The best order of 6 unequal ions in a linear harmonic trap

6 classical particles move on the x axis: 3 of kind A (charge q = 1, trap energy 0.5x²), 2 of kind B (charge q = 1, trap energy 1.5x²) and 1 of kind C (charge q = 2, trap energy x²). A pair at distance r adds qq′/r. Find the order in the ground state, and enclose its energy E₀.

Bounds, including the cost of other orders, are rounded outwards (lower ones down, upper ones up), and the closest rival's energy down and its slack up. Percentages come from the printed bounds.

Clusters first. Write each trap energy as kx²/2. The k total 11, so Lagrange's identity bounds the trap energy below by Σ_pairs kk′r²/22, and each pair can be minimized alone.
pair | number | energy | best r | minimum
AA | 3 | (1/22)r² + 1/r | 2.224 | 0.6745
AB | 6 | (3/22)r² + 1/r | 1.542 | 0.9727
AC | 3 | (1/11)r² + 2/r | 2.224 | 1.3489
BB | 1 | (9/22)r² + 1/r | 1.069 | 1.4029
BC | 2 | (3/11)r² + 2/r | 1.542 | 1.9455
So E₀ ≥ 17.20. The sum of a triple's three such pair energies has the minimum (certified as below) AAA 2.2576 (×1), ABA 2.6766 (×6), ACA 3.6768 (×3), ABB 3.5468 (×3), ABC 4.3659 (×6), BBC 5.6520 (×1). Each pair lies in 4 triples, and dividing the total by 4 gives E₀ ≥ 17.95. The 15 clusters of 4, divided by 6, give 19.09. The 6 clusters of 5, divided by 4, give 20.09.

In a fixed order each pair energy is convex in x′ − x, so it lies above its tangent at trial positions, a constant force qq′/r². The particles then decouple. With G the net force on one from the others, minimizing kx²/2 − Gx gives E ≥ E_trial − Σ (kx − G)²/(2k) for that whole order. Take AABBCA at −2.13, −1.26, −0.48, 0.16, 1.07, 2.18. For each later particle, a row gives the distance, the pair energy and the force on that particle.
A₁ | 0.87, 1.1494, 1.321 | 1.65, 0.6061, 0.367 | 2.29, 0.4367, 0.191 | 3.2, 0.625, 0.195 | 4.31, 0.232, 0.054
A₂ | 0.78, 1.2821, 1.644 | 1.42, 0.7042, 0.496 | 2.33, 0.8584, 0.368 | 3.44, 0.2907, 0.085
B₃ | 0.64, 1.5625, 2.441 | 1.55, 1.2903, 0.832 | 2.66, 0.3759, 0.141
B₄ | 0.91, 2.1978, 2.415 | 2.02, 0.495, 0.245
C₅ | 1.11, 1.8018, 1.623
particle | G | kx | slack
A₁ | −2.128 | −2.13 | 2.0×10⁻⁶
A₂ | −1.272 | −1.26 | 7.2×10⁻⁵
B₃ | −1.403 | −1.44 | 0.00023
B₄ | 0.468 | 0.48 | 2.4×10⁻⁵
C₅ | 2.187 | 2.14 | 0.00055
A₆ | 2.148 | 2.18 | 0.00051
The rows' pair energies sum to 3.0492 + 3.1354 + 3.2287 + 2.6928 + 1.8018, and the trap adds 6.9674. The minimum for AABBCA is therefore in [20.8739, 20.8753].

trial for AABBCA | lower | upper | gap/E₀
equal spacing 0.9 from −2.35, matched to the equilibrium | 19.0 | 21.5 | 12%
equilibrium rounded to 0.1 | 20.66 | 20.91 | 1.2%
equilibrium rounded to 0.01 | 20.8739 | 20.8753 | 0.0067%
equilibrium rounded to 0.001 | 20.875048 | 20.875071 | 0.00011%
Measured from the final upper bound, the cluster bounds leave 18%, 14%, 8.6% and 3.8%.

The closest rival, AABBAC, taken at −2.13, −1.27, −0.49, 0.14, 0.84, 1.8, has the unbalanced forces −0.031, 0.039, 0.019, 0.03, −0.066, 0.019, so it can't go below its energy less its slack, 21.161 − 0.004 = 21.157. Certifying all 30 orders (up to reflection) at their equilibria, in interval arithmetic, took 0.02 s. The table has the lowest 14 and the highest two.
rank | order | spacings | E, at least
1 | AABBCA | 0.87, 0.78, 0.64, 0.91, 1.10 | 20.875068
2 | AABBAC | 0.87, 0.78, 0.63, 0.69, 0.96 | 21.161
3 | AAABBC | 0.83, 0.72, 0.68, 0.63, 1.05 | 21.243
4 | AABABC | 0.86, 0.77, 0.60, 0.61, 1.04 | 21.686
5 | AACBBA | 0.84, 0.92, 0.82, 0.65, 0.99 | 21.732
6 | ABBACA | 0.99, 0.63, 0.63, 0.86, 1.07 | 21.90
7 | ABABCA | 0.97, 0.60, 0.62, 0.90, 1.09 | 21.90
8 | AABCBA | 0.86, 0.78, 0.79, 0.78, 0.99 | 22.05
9 | ABABAC | 0.97, 0.59, 0.62, 0.69, 0.95 | 22.20
10 | ABBAAC | 0.99, 0.63, 0.62, 0.66, 0.93 | 22.22
11 | ABAABC | 0.96, 0.58, 0.60, 0.59, 1.03 | 22.81
12 | ABACBA | 0.96, 0.58, 0.78, 0.76, 0.98 | 23.22
13 | AAABCB | 0.82, 0.71, 0.68, 0.81, 0.77 | 23.42
14 | AACBAB | 0.83, 0.91, 0.82, 0.64, 0.59 | 23.51
29 | BAACAB | 0.55, 0.59, 0.76, 0.76, 0.56 | 27.24
30 | BAAACB | 0.55, 0.58, 0.58, 0.76, 0.73 | 27.25
The first equilibrium's energy is at most 20.875069. So 20.875068 ≤ E₀ ≤ 20.875069, and the ground state is AABBCA. Any inequivalent order costs at least 0.28 more, about 1.3% of E₀.